Magnetization steps of spins 1 on a heptagonal prism

All 14 sites have spin s = 1. H = Σ J Sᵢ·Sⱼ over 21 bonds:
J = 1 on the path 1–2–…–7, the path 8–9–…–14, 1–7, 1–8, 2–9, 3–10, 4–11, 5–12, 6–13, 7–14, 8–14
Bound the lowest energy E(S) of each total spin. With M the total Sᶻ, which M are provably the ground state's in H − hM?

Bounds on E(S) are rounded outwards (lower ones down, upper ones up), and the largest ε is rounded up. Gaps, steps and percentages come from the printed numbers.

The polarized state has E(14) = 21×1 = 21. A magnon Σ uᵢS⁻ᵢ lowers this by ε if εuᵢ = Σⱼ J sⱼ(uᵢ − uⱼ). Here Σⱼ J sⱼ is 3 on every site, which leads to ε(ε − 2)(ε³ − 7ε² + 14ε − 7)²(ε³ − 13ε² + 54ε − 71)² = 0. The largest ε is the top root of ε³ − 13ε² + 54ε − 71, just under 5.802 (2-fold). With each spin split into 2s spins 1/2, magnons are bosons whose hard cores and SᶻSᶻ repulsion (J > 0) only raise the energy, so E(14 − k) ≥ 21 − 5.802k, and ε is the saturation field.

For S = 7, split H − 3M into solvable pieces and their symmetry images, whose minima add up to a lower bound. S(A) sums the spins on the sites A, and a ⊗ b → c gives the sizes of two spins and of their sum. M′ is a piece's own M:
  0.5 S₁·S₂ − 0.5M′ is least at 1 ⊗ 1 → 0: 0.5×(−2) − 0.5×0 = −1 [14 images]
  0.5 S(1,9)·S(2,8) − M′ is least at 2 ⊗ 2 → 1: 0.5×(−5) − 1×1 = −3.5 [7 images]
Bonds in several pieces get their full J: 2×0.5 = 1 on 1–2, 1–8 (and bonds equivalent by symmetry). The pieces' fields total 2×1 + 2×0.5 = 3 on every site. The sum is −14×1 − 7×3.5 = −38.5, so at M = S, E(S) ≥ −38.5 + 3S.

A moment bound minimizes ⟨H⟩ requiring only ⟨O†O⟩ ≥ 0 for spin polynomials O of a given degree (at degree 3, scalars and vectors on connected sites), and that S² acts as S(S+1) in the moments used. From degree 2 it also uses two facts about a sector's lowest state: ⟨[H, Sᵢ·Sⱼ×Sₖ]⟩ = 0, and ⟨[O, [H, O]]⟩ ≥ 0 for O = Σ c Sᵢ·Sⱼ. At S = 7 the sizes are 7 (<0.1 s), 194 (0.2 s) and 711 (1 s) moments. Certified bounds on E(S), with the pieces retuned for each S:
S | multiplets | magnons ≥ | pieces ≥ | degree 1 ≥ | degree 2 ≥ | degree 3 ≥ | trial ≤
13 | 13 | 15.198 | 15.000 | −1.515 | 14.820 | 15.166 | 15.199
12 | 91 | 9.396 | 9.000 | −6.903 | 9.071 | 9.415 | 9.668
11 | 441 | 3.594 | 3.000 | −11.876 | 3.748 | 4.124 | 4.505
10 | 1638 | −2.208 | −2.500 | −16.434 | −1.151 | −0.745 | −0.272
9 | 4914 | −8.010 | −7.500 | −20.579 | −5.625 | −5.207 | −4.656
8 | 12,285 | −13.812 | −12.500 | −24.308 | −9.671 | −9.258 | −8.640
7 | 26,091 | −19.614 | −17.500 | −27.624 | −13.287 | −12.893 | −12.232
6 | 47,619 | −25.416 | −20.500 | −30.525 | −16.469 | −16.102 | −15.386
5 | 75,075 | −31.218 | −23.500 | −33.011 | −19.210 | −18.877 | −18.139
4 | 102,102 | −37.020 | −26.500 | −35.083 | −21.502 | −21.209 | −20.473
3 | 118,482 | −42.822 | −28.000 | −36.741 | −23.335 | −23.075 | −22.389
2 | 113,841 | −48.624 | −28.000 | −37.984 | −24.704 | −24.453 | −23.885
1 | 83,097 | −54.426 | −28.000 | −38.813 | −25.597 | −25.344 | −24.967
0 | 30,537 | −60.228 | −28.000 | −39.228 | −26.035 | −25.763 | −25.676

Relative to the spectrum's width, about 21 + 25.676 = 46.676, the worst gaps to the trial energies are 74% for magnons (at S = 0), 13% for pieces (at S = 4), 36% for degree 1 (at S = 13), 2.3% for degree 2 (at S = 6) and 1.6% for degree 3 (at S = 5).

M = S is lowest wherever its trial energy − hS is below the lower bound − hS′ of every other spin S′. That proves these steps below saturation:
  M = 0 between h = 0 and −25.344 + 25.676 = 0.332
  M = 13 between h = 15.199 − 9.415 = 5.784 and 21 − 15.199 = 5.801
The widest of these, at M = 0, spans 5.7% of the saturation field. The table leaves M = 1, 2, 3, 4, 5, 6, 7, 8, 9, 10, 11 and 12 undecided.